Bose–Hubbard model on the body-centred cubic lattice at fixed chemical potential: moment bootstrap

Each site of the infinite body-centred cubic lattice holds any number of bosons, n = b†b. A site has 8 neighbours.
H = −Σ_⟨ij⟩ (b_i†b_j + h.c.) + 8 Σ n_i(n_i − 1) − 7 Σ n_i.
Bound e, the lowest energy per site over all particle numbers.

Bounds and proved ranges are rounded outwards (lower ends down, upper ends up). Gaps come from the rounded bounds.

For a first lower bound, dropping (b_i − b_j)†(b_i − b_j) ≥ 0 from every bond leaves 8n(n − 1) − 15n on each site. For n = 0, 1, 2, … this convex function starts 0, −15, −14, 3, so e ≥ −15.

Trial states give the upper bounds −10.48 from a mean-field product with ⟨n⟩ = 1.24 and |⟨b⟩| = 1.00; −10.50 from a product of clusters of 4 sites.

The bootstrap works with the moments of a large periodic lattice's ground state, which stays a ground state when averaged over the space group, complex conjugation and the global phase. Let 1 be a neighbour of site 0, and average over the choices. Then
e = −7⟨n⟩ + 8⟨b†²b²⟩ − 8⟨b₀†b₁⟩.
Minimizing this under constraints that the ground state obeys gives a lower bound. For any operators O, the matrix ⟨O†O′⟩ is positive (positivity), and ⟨[H, O]⟩ = 0 (stationarity). As no O can lower the energy, the matrix G(O, O′) = ½⟨O†[H, O′] + O′†[H, O]⟩ is positive too (stability). For example,
G(b, b) = 7⟨n⟩ − 16⟨b†²b²⟩ + 8⟨b₀†b₁⟩
G(b†, b†) = −7 + 25⟨n⟩ + 16⟨b†²b²⟩ − 8⟨b₀†b₁⟩
G(n, n) = 8⟨b₀†b₁⟩
G(b², b²) = −2⟨b†²b²⟩ − 32⟨b†³b³⟩ + 16⟨b₀†²b₀b₁⟩
G(b†b², b†b²) = −9⟨b†²b²⟩ − 41⟨b†³b³⟩ − 16⟨b†⁴b⁴⟩ + 16⟨b₀†²b₀b₁⟩ + 8⟨b₀†³b₀²b₁⟩
G(b†², b†²) = 4 + 200⟨n⟩ + 194⟨b†²b²⟩ + 32⟨b†³b³⟩ − 32⟨b₀†b₁⟩ − 16⟨b₀†²b₀b₁⟩
G(b, b†b²) = −9⟨b†²b²⟩ − 16⟨b†³b³⟩ + 8⟨b₀†²b₀b₁⟩

The first rung is positivity for the operators 1, b₀², b₀³, and b, b† and n on site 0 and its 8 neighbours. Later rungs add stationarity and stability, which grow with the moments in use, and these groups of operators with their adjoints (not counting any that the first rung has):
hops (16 operators): b_i†b_j, n_j on bonds at site 0
cubics (82 operators): b_i, n_i b_i, n_i b_j, b_i†b_j² on the hops' bonds
pairs (33 operators): b_i², b_i b_j there
quartics (49 operators): b_i†²b_i², b_i†²b_i b_j, n_i n_j there
integers: ⟨O†(n₀ − m)(n₀ − m − 1)O′⟩ is positive, for m = 0…3 and O of degree 2 or less
Each dual certificate is checked in interval arithmetic. Its residual is controlled by a priori bounds ⟨b†ᵏbᵏ⟩ ≤ 2.0, 1.9, 1.4, 1.3, … for k = 1, 2, …, which follow from G(bᵏ, bᵏ) ≥ 0.

Each row keeps the earlier constraints. Where there was a choice, the first column shows the gap that each candidate would leave, and the best was taken. Gaps to −10.50 are relative to the size of the best trial state's hopping energy, which is 7.95.
gap if added | added | moments | largest matrix | e ≥ | gap | seconds (other candidates excluded)
– | first rung | 11 | 10 | −16.54 | 76% | 0.03
– | stationarity and stability | 18 | 10 | −16.54 | 76% | 0.04
hops 16%, cubics 21%, pairs 76%, quartics 51%, integers 57% | hops | 87 | 26 | −11.74 | 16% | 0.1
cubics 9.6%, pairs 11%, quartics 7.4%, integers 16% | quartics | 215 | 75 | −11.09 | 7.4% | 0.4
cubics 6.2%, pairs 7.4%, integers 6.9% | cubics | 611 | 75 | −10.99 | 6.2% | 3
pairs 6.2%, integers 6.2% | integers | 611 | 75 | −10.99 | 6.2% | 4
– | pairs | 611 | 75 | −10.98 | 6.0% | 5
The last rung has 36 stationarity equations. Its gap is 12% without stability, 9.6%* without quartics, 9.3% without hops, 6.8% without cubics, 6.2% without integers, 6.2% without stationarity and 6.2% without pairs. An asterisk means that the solver stalled short of the optimum, and the entry is the best that was certified with those constraints or some of them.

Some optimal moments of the first and last rungs follow. They are uncertified, and quantities at an optimum use their unrounded values. Extremizing a moment on the last rung, with the energy held below the best trial state's, proves a range for it. A dash marks a first-rung moment that isn't in e, or a range that wasn't calculated.
moment | first rung | last rung | proved range
⟨n⟩ | 1.44 | 1.26 | 1.11 to 1.35
⟨b†²b²⟩ | 0.63 | 0.76 | 0.48 to 0.92
⟨b₀†b₁⟩ | 1.44 | 1.03 | 0.80 to 1.12
⟨n₀n₁⟩ | – | 1.526 | –
⟨b†³b³⟩ | – | 0.178 | –
At the last optimum, G(b, b†b²)² ≤ G(b, b) G(b†b², b†b²) reads 2.16² ≤ 4.90 × 2.95. The density is strictly between 1 and 2, which excludes a Mott insulator of integer filling. In all, −10.98 ≤ e ≤ −10.50. Fitted to the last rung's moments, the operator A ≈ b₀ + 0.99n₀b₀ − 0.18 Σ_j b_j + 0.026n₀ Σ_j b_j − 0.092 Σ_j n_j b_j has ⟨A†A⟩ = 0.0023 before rounding, against 1.3 for its first term alone, so its square is a nearly tight constraint.

With stationarity, stability, hops, quartics and cubics added, at other chemical potentials:
coefficient of Σ n | e ≥ | trial state's e | ⟨n⟩
1 | −3.01 | −2.65 | 0.57 to 0.86
−3 | −6.48 | −6.04 | 0.84 to 1.13
−11 | −16.56 | −16.01 | 1.37 to 1.65
−15 | −23.16 | −22.56 | 1.63 to 1.90